Counting the vibrational levels of ²³Na–⁴⁰Ar

Let ρ = r/(5.1 Å) > 0 be the scaled separation in ²³Na–⁴⁰Ar, and u = 1/ρ. Without rotation, in cm⁻¹,

H = −B d²/dρ² + V, B = 0.04442, V = −85.7u⁶ + 25.5u⁸ + 29.9u¹⁰.

B belongs to the reduced mass 14.59 daltons. V was fitted to counterpoise-corrected CCSD(T) energies in a diffuse triple-zeta basis from 4.4 to 11.3 Å (rms error 6% of the depth), so its coefficients are not the true long-range constants. The rounded numbers define H, whose continuum starts at 0.

Bound the number N of negative eigenvalues, and the scattering length of this model. All claims are about this model, not about experiment.

Bounds on the scattering length, and figures marked "at least" or "at most", are rounded outwards (lower ones down, upper ones up).

The substitution ψ(ρ) = ρφ(u) turns ⟨H⟩/B into ∫(φ′² + qφ²)du, where bound states have φ(0) = 0, and

q = V/(Bu⁴) ≈ −1929u² + 574.1u⁴ + 673.1u⁶.

The long tail is now a finite well, since q ≥ 0 beyond u ≈ 1.14867. Bargmann's bound is the integral of u|q| over that well, about 839.7 − 219.78 − 255.02 = 364.9, so N ≤ 364.

The curve Au¹⁰ − Cu⁶ is solvable at zero energy, by u·exp(−√(A/B)u⁴/4) times Laguerre polynomials, and gains a level each time C/√(AB) passes 5, 13, 21, …. It lies under V for A = 28 and C = 85.7, as 25.5u² + 1.9u⁴ ≥ 0. Then C/√(AB) = 76.84, so N ≤ 9.

By Sturm's oscillation theorem, N is the number of nodes of the solution of φ″ = qφ that decays into the repulsive wall; it need not vanish at u = 0. Enclose q between staircases and integrate from a point beyond which q ≥ 0. The higher staircase, started with φ = 0, raises H and can only lose nodes. The lower one, started with φ′ = 0, can only gain them. On 4 steps of 0.29, with the phase 0.29√(−q) of each step in units of π:

u | q at most | phase | nodes so far | q at least | phase | nodes so far
1.16 to 0.87 | 84 | – | 0 | −840 | 2.68 | 3
0.87 to 0.58 | −558 | 2.18 | 2 | −841 | 2.68 | 5
0.58 to 0.29 | −157 | 1.16 | 3 | −559 | 2.18 | 8
0.29 to 0 | 0 | – | 4 | −158 | 1.16 | 9

These staircases give 4 ≤ N ≤ 9. Once the two counts agree, no level crosses zero between the staircases, and the scattering length −5.1φ′(0)/φ(0) Å lies between theirs. Starting from u = 1.4:

steps | N | scattering length (Å) | time
16 | 6 to 7 | no bound | 20 ms
64 | 7 | [21, 208] | 80 ms
256 | 7 | [31, 44] | 10 ms
1024 | 7 | [34.6, 37.6] | 50 ms
4096 | 7 | [35.69, 36.42] | 200 ms

So ²³Na–⁴⁰Ar has exactly 7 vibrational levels in this model. Bargmann's integral is 52.1 times that, and the solvable curve has 2 too many. The semiclassical count, the integer part of ∫√(−q)du/π + 3/8 = 7.217, is right. Gribakin and Flambaum's estimate of the length is 16.1562(1 − tan 6.7168109π) = 36.089 Å, which is not excluded. Some other isotopes, with 4096 steps:

pair | B | semiclassical | N | scattering length (Å)
²³Na–³⁶Ar | 0.0462 | 7.08 | 7 | [73.2, 77.4]
²³Na–³⁸Ar | 0.04526 | 7.15 | 7 | [46.2, 47.6]

Gaps and ratios use the printed bounds unless stated. Intermediate decimals and uncertified values are each rounded from full precision.